Barta's rule for the spin-1/2 XXZ model on a triangular prism

The bonds ⟨ij⟩ are 1–2, 1–3, 1–4, 2–3, 2–5, 3–6, 4–5, 4–6, 5–6. H = Σ J [SᵢˣSⱼˣ + SᵢʸSⱼʸ + Δ SᵢᶻSⱼᶻ], in the sector whose total Sᶻ is N below its maximum. Does Barta's rule, that E₀ ≥ min Hψ/ψ for positive ψ, apply to the lowest level E₀ of the sector named? Enclose that level.
  (a) N = 3; J = 4; Δ = 0; odd under the site swap (1 4)(2 5)(3 6), odd under the site swap (1 4)(2 6)(3 5) and odd under ↑ ↔ ↓
  (b) N = 3; J = 4; Δ = 3; odd under the site swap (1 4)(2 5)(3 6), odd under the site swap (1 4)(2 6)(3 5) and odd under ↑ ↔ ↓
  (c) N = 3; J = 8 on 1–4, 2–5, 3–6 and 4 elsewhere; Δ = 1; odd under the site swap (1 4)(2 5)(3 6), odd under the site swap (1 4)(2 6)(3 5) and odd under ↑ ↔ ↓

Bounds are rounded outwards (lower ones down, upper ones up). Percentages come from the rounded numbers as printed.

(a) The amplitudes (with their weights) are ψ₁ on ↓↓↓↑↑↑ (2), ψ₂ on ↓↓↑↓↑↑ (8), ψ₃ on ↓↓↑↑↓↑ (4), ψ₄ on ↓↓↑↑↑↓ (4), ψ₅ on ↓↑↑↑↓↓ (2). The weight w counts the configurations that share an amplitude, up to a sign. H is symmetric for the squared norm Σ wψ², and ⟨H⟩ = Σ wψ(Hψ)/Σ wψ². Now
  (Hψ)₁ = 4ψ₄ − 2ψ₅
  (Hψ)₂ = 2ψ₃ + 2ψ₄ − 2ψ₅
  (Hψ)₃ = 4ψ₂ − 2ψ₃ + 4ψ₄
  (Hψ)₄ = 2ψ₁ + 4ψ₂ + 4ψ₃ − 2ψ₄ + 2ψ₅
  (Hψ)₅ = −2ψ₁ − 8ψ₂ + 4ψ₄
The rule needs every off-diagonal element of H to be negative or zero. Around ψ₄ → ψ₂ → ψ₃ → ψ₄ the elements are 4, 2, 4. An odd number are positive, and changing the signs of amplitudes keeps the elements' product. So they cannot all be made negative, and the rule does not apply.

For an upper bound, ψ = (−6, −3, −3, 8, −8) has Hψ = (48, 26, 26, −68, 68) and ⟨H⟩ = (−576 − 624 − 312 − 2176 − 1088)/(72 + 72 + 36 + 256 + 128) = −398/47 ≤ −8.4680. Yet (1, 1, 1, 3, 1) goes to (10, 6, 14, 6, 2), from which the rule would give the false E₀ ≥ 2.

Making every off-diagonal element negative can only lower E₀, as replacing ψ by |ψ| shows, and then the rule holds. That matrix maps (7, 6, 8, 11, 11) to (−66, −60, −84, −114, −106), so E₀ ≥ −21/2 = −10.5. Completing squares keeps the signs:
  ⟨ψ|H + 26/3|ψ⟩ = (16/15)(3ψ₂ + 5ψ₃ + 3ψ₄)² + (4/39)(13ψ₁ + 6ψ₄ − 3ψ₅)² + (2/195)(−39ψ₂ + 24ψ₄ + 40ψ₅)² + (16/105)(15ψ₂ + 7ψ₄)² + (1034/105)ψ₂² ≥ 0,
so E₀ ≥ −26/3.

Hence −8.6667 ≤ E₀ ≤ −8.4680, a gap of 2.3% of the trial energy's depth below the best unsymmetrized configuration (at 0). Numerically (uncertified) E₀ ≈ −8.4721, so the lower bound has 98% of the slack.

(b) Now
  (Hψ)₁ = 9ψ₁ + 4ψ₄ − 2ψ₅
  (Hψ)₂ = −3ψ₂ + 2ψ₃ + 2ψ₄ − 2ψ₅
  (Hψ)₃ = 4ψ₂ − 5ψ₃ + 4ψ₄
  (Hψ)₄ = 2ψ₁ + 4ψ₂ + 4ψ₃ − 17ψ₄ + 2ψ₅
  (Hψ)₅ = −2ψ₁ − 8ψ₂ + 4ψ₄ − 15ψ₅
Around ψ₄ → ψ₂ → ψ₃ → ψ₄ the elements are 4, 2, 4, so again the rule does not apply.

For an upper bound, ψ = (−1, −1, −1, 5, −5) has Hψ = (21, 21, 21, −105, 105) and ⟨H⟩ = (−42 − 168 − 84 − 2100 − 1050)/(2 + 8 + 4 + 100 + 50) = −21. Yet (1, 1, 1, 3, 1) goes to (19, 3, 11, −39, −13), from which the rule would give the false E₀ ≥ −13.

With its off-diagonal elements made negative, H maps (3, 3, 4, 12, 12) to (−45, −65, −80, −262, −258), so E₀ ≥ −131/6 ≥ −21.8334. Better,
  ⟨ψ|H + 21|ψ⟩ = 4(ψ₂ + 4ψ₃ + ψ₄)² + (4/15)(15ψ₁ + 2ψ₄ − ψ₅)² + (16/165)(−15ψ₂ + 8ψ₄ + 11ψ₅)² + (52/11)(5ψ₂ + ψ₄)² ≥ 0,
so E₀ ≥ −21. The bounds meet, so E₀ = −21.

(c) Now
  (Hψ)₁ = 8ψ₄ − 4ψ₅
  (Hψ)₂ = −2ψ₂ + 2ψ₃ + 2ψ₄ − 2ψ₅
  (Hψ)₃ = 4ψ₂ − 4ψ₃ + 4ψ₄
  (Hψ)₄ = 4ψ₁ + 4ψ₂ + 4ψ₃ − 12ψ₄ + 4ψ₅
  (Hψ)₅ = −4ψ₁ − 8ψ₂ + 8ψ₄ − 8ψ₅
Around ψ₄ → ψ₂ → ψ₃ → ψ₄ the elements are 4, 2, 4, so again the rule does not apply.

For an upper bound, ψ = (−3, −1, −1, 5, −5) has Hψ = (60, 20, 20, −100, 100) and ⟨H⟩ = (−360 − 160 − 80 − 2000 − 1000)/(18 + 8 + 4 + 100 + 50) = −20. Yet (1, 1, 3, 3, 2) goes to (16, 6, 4, −8, −4), from which the rule would give the false E₀ ≥ −8/3.

With its off-diagonal elements made negative, H maps (7, 3, 4, 12, 12) to (−144, −62, −76, −248, −244), so E₀ ≥ −62/3 ≥ −20.6667. Better,
  ⟨ψ|H + 20|ψ⟩ = 4(ψ₂ + 4ψ₃ + ψ₄)² + (8/5)(5ψ₁ + 2ψ₄ − ψ₅)² + (16/35)(−5ψ₂ + 6ψ₄ + 7ψ₅)² + (36/7)(5ψ₂ + ψ₄)² ≥ 0,
so E₀ ≥ −20. The bounds meet, so E₀ = −20.